Anticommuting sets for the transverse-field Ising model on an infinite zigzag ladder

Each site has a spin ½ with Pauli matrices X, Y, Z, and a string is a product of these. H is the sum of h over all shifts of the site numbers by multiples of 2. Enclose the ground-state energy per cell, e₀, for
  (a) h = −4Z₁Z₂ − Z₁Z₃ − 4Z₂Z₃ − 4Z₂Z₄ − X₁ − 2X₂
  (b) h = Z₁Z₂ + 2Z₁Z₃ + 3Z₂Z₃ + 3Z₂Z₄ − 2X₁ − X₂
  (c) h = −4Z₁Z₂ − 4Z₁Z₃ − Z₂Z₃ − Z₂Z₄ − X₁ − X₂
  (d) h = −3Z₁Z₂ − 3Z₁Z₃ − 3Z₂Z₃ − 3Z₂Z₄ − 4X₁ − 4X₂

Bounds are rounded outwards (lower ones down, upper ones up). Percentages come from the rounded numbers as printed.

(a) Giving each term its own lowest eigenvalue, e₀ ≥ −16. After averaging the state over shifts, a string and its shifts have the same mean. These terms anticommute:
  Z₁Z₂ with X₁, X₂
  Z₁Z₃ with X₁, X₃
  Z₂Z₃ with X₂, X₃
  Z₂Z₄ with X₂, X₄
A sum Σ aP of mutually anticommuting strings squares to Σ a², so it is at least −√(Σ a²). Splitting the terms into such groups,
  −X₁ − 4Z₁Z₂ ≥ −√(1 + 16) = −√17
  −2X₂ − 4Z₂Z₃ ≥ −√(4 + 16) = −2√5
  −Z₁Z₃ − 4Z₂Z₄ ≥ −5 (term by term)
and e₀ ≥ −5 − 2√5 − √17 ≥ −13.5953.

Putting a = ⟨P⟩ gives Σ⟨P⟩² ≤ 1 on any such set. These inequalities can be added with weights, even where the sets overlap. The weighted sets
  3 × {Z₁Z₂, X₁}
  1 × {Z₁Z₂, X₂}
  1 × {Z₁Z₃, X₁}
  4 × {Z₂Z₃, X₂}
  4 × {Z₂Z₄, X₂}
add up to 4⟨Z₁Z₂⟩² + ⟨Z₁Z₃⟩² + 4⟨Z₂Z₃⟩² + 4⟨Z₂Z₄⟩² + 4⟨X₁⟩² + 9⟨X₂⟩² ≤ 13. By Cauchy–Schwarz, with each squared coupling divided by its coefficient in that sum,
  ⟨h⟩² ≤ 13·(16/4 + 1 + 16/4 + 16/4 + 1/4 + 4/9) = 6409/36,
so e₀ ≥ −13.3428.

For an upper bound, take the uniform mixture with Z₁Z₂ = Z₂Z₃ = 1, repeated every two sites. Only products of the fixed strings have nonzero means, so ⟨Z₁Z₃⟩ = ⟨Z₂Z₄⟩ = 1, ⟨X₁⟩ = ⟨X₂⟩ = 0. This gives ⟨h⟩ = −4 − 1 − 4 − 4 = −13.

Hence −13.3428 ≤ e₀ ≤ −13, a gap of 2.6% of the trial energy's depth below the spectrum's mean (at 0). A ring of 12 sites gives −13.175 (uncertified).

(b) Term by term, e₀ ≥ −12. Grouping the terms,
  −X₂ + 3Z₂Z₄ ≥ −√(1 + 9) = −√10
  −2X₃ + 3Z₂Z₃ ≥ −√(4 + 9) = −√13
  Z₁Z₂ + 2Z₁Z₃ ≥ −3 (term by term)
and e₀ ≥ −3 − √10 − √13 ≥ −9.7679.

The weighted sets
  1 × {Z₁Z₂, X₁}
  2 × {Z₁Z₃, X₁}
  3 × {Z₂Z₃, X₃}
  3 × {Z₂Z₄, X₂}
add up to ⟨Z₁Z₂⟩² + 2⟨Z₁Z₃⟩² + 3⟨Z₂Z₃⟩² + 3⟨Z₂Z₄⟩² + 6⟨X₁⟩² + 3⟨X₂⟩² ≤ 9. By Cauchy–Schwarz,
  ⟨h⟩² ≤ 9·(1 + 4/2 + 9/3 + 9/3 + 4/6 + 1/3) = 90,
so e₀ ≥ −3√10 ≥ −9.4869.

For an upper bound, take these blocks side by side (unnormalized, with Z = 1 on ↑), repeated every four sites:
  6|↓↑⟩ + |↓↓⟩ on sites 2 and 3, with ⟨X₂⟩ = 0, ⟨Z₂⟩ = −1, ⟨X₃⟩ = 12/37, ⟨Z₃⟩ = 35/37, ⟨Z₂Z₃⟩ = −35/37
  |↑↑⟩ + 6|↑↓⟩ on sites 4 and 5, with ⟨X₄⟩ = 0, ⟨Z₄⟩ = 1, ⟨X₅⟩ = 12/37, ⟨Z₅⟩ = ⟨Z₄Z₅⟩ = −35/37
A term's mean is the product of its parts' means in the blocks. The terms of h and of its shift by 2 give e₀ ≤ [(−35/37)·(−1) + 2·(−35/37)·(35/37) + 3·(−35/37) + 3·(−1) − 2·(12/37) + 35/37 + 2·(35/37)·(−35/37) + 3·(−35/37) + 3·(−1) − 2·(12/37)]/2 ≤ −7.3301.

Hence −9.4869 ≤ e₀ ≤ −7.3301, a gap of 29% of the trial energy's depth below the spectrum's mean (at 0). A ring of 12 sites gives −7.397.

(c) Term by term, e₀ ≥ −12. Grouping the terms,
  −X₁ − 4Z₁Z₃ ≥ −√(1 + 16) = −√17
  −X₂ − 4Z₁Z₂ ≥ −√(1 + 16) = −√17
  −Z₂Z₃ − Z₂Z₄ ≥ −2 (term by term)
and e₀ ≥ −2 − 2√17 ≥ −10.2463.

The weighted sets
  1 × {Z₁Z₂, X₁}
  3 × {Z₁Z₂, X₂}
  4 × {Z₁Z₃, X₁}
  1 × {Z₂Z₃, X₂}
  1 × {Z₂Z₄, X₂}
add up to 4⟨Z₁Z₂⟩² + 4⟨Z₁Z₃⟩² + ⟨Z₂Z₃⟩² + ⟨Z₂Z₄⟩² + 5⟨X₁⟩² + 5⟨X₂⟩² ≤ 10. By Cauchy–Schwarz,
  ⟨h⟩² ≤ 10·(16/4 + 16/4 + 1 + 1 + 1/5 + 1/5) = 104,
so e₀ ≥ −2√26 ≥ −10.1981.

For an upper bound, take the uniform mixture with Z₁Z₂ = Z₁Z₃ = 1, repeated every two sites. Then ⟨Z₂Z₃⟩ = ⟨Z₂Z₄⟩ = 1, ⟨X₁⟩ = ⟨X₂⟩ = 0. This gives ⟨h⟩ = −4 − 4 − 1 − 1 = −10.

Hence −10.1981 ≤ e₀ ≤ −10, a gap of 2.0% of the trial energy's depth below the spectrum's mean (at 0). A ring of 12 sites gives −10.110.

(d) Term by term, e₀ ≥ −20. Grouping the terms,
  −4X₁ − 3Z₁Z₂ ≥ −√(16 + 9) = −5
  −4X₂ − 3Z₂Z₃ ≥ −√(16 + 9) = −5
  −3Z₁Z₃ − 3Z₂Z₄ ≥ −6 (term by term)
and e₀ ≥ −16.

The weighted sets
  1 × {Z₁Z₂, X₁}
  1 × {Z₁Z₃, X₁}
  1 × {Z₂Z₃, X₂}
  1 × {Z₂Z₄, X₂}
add up to ⟨Z₁Z₂⟩² + ⟨Z₁Z₃⟩² + ⟨Z₂Z₃⟩² + ⟨Z₂Z₄⟩² + 2⟨X₁⟩² + 2⟨X₂⟩² ≤ 4. By Cauchy–Schwarz,
  ⟨h⟩² ≤ 4·(9 + 9 + 9 + 9 + 16/2 + 16/2) = 208,
so e₀ ≥ −4√13 ≥ −14.4223.

For an upper bound, take these blocks side by side, repeated every two sites:
  6|↑⟩ + |↓⟩ on site 1, with ⟨X₁⟩ = 12/37, ⟨Z₁⟩ = 35/37
  6|↑⟩ + |↓⟩ on site 2, with ⟨X₂⟩ = 12/37, ⟨Z₂⟩ = 35/37
This gives ⟨h⟩ = −3·(35/37)·(35/37) − 3·(35/37)·(35/37) − 3·(35/37)·(35/37) − 3·(35/37)·(35/37) − 4·(12/37) − 4·(12/37) ≤ −13.3323.

Hence −14.4223 ≤ e₀ ≤ −13.3323, a gap of 8.2% of the trial energy's depth below the spectrum's mean (at 0). A ring of 12 sites gives −13.347.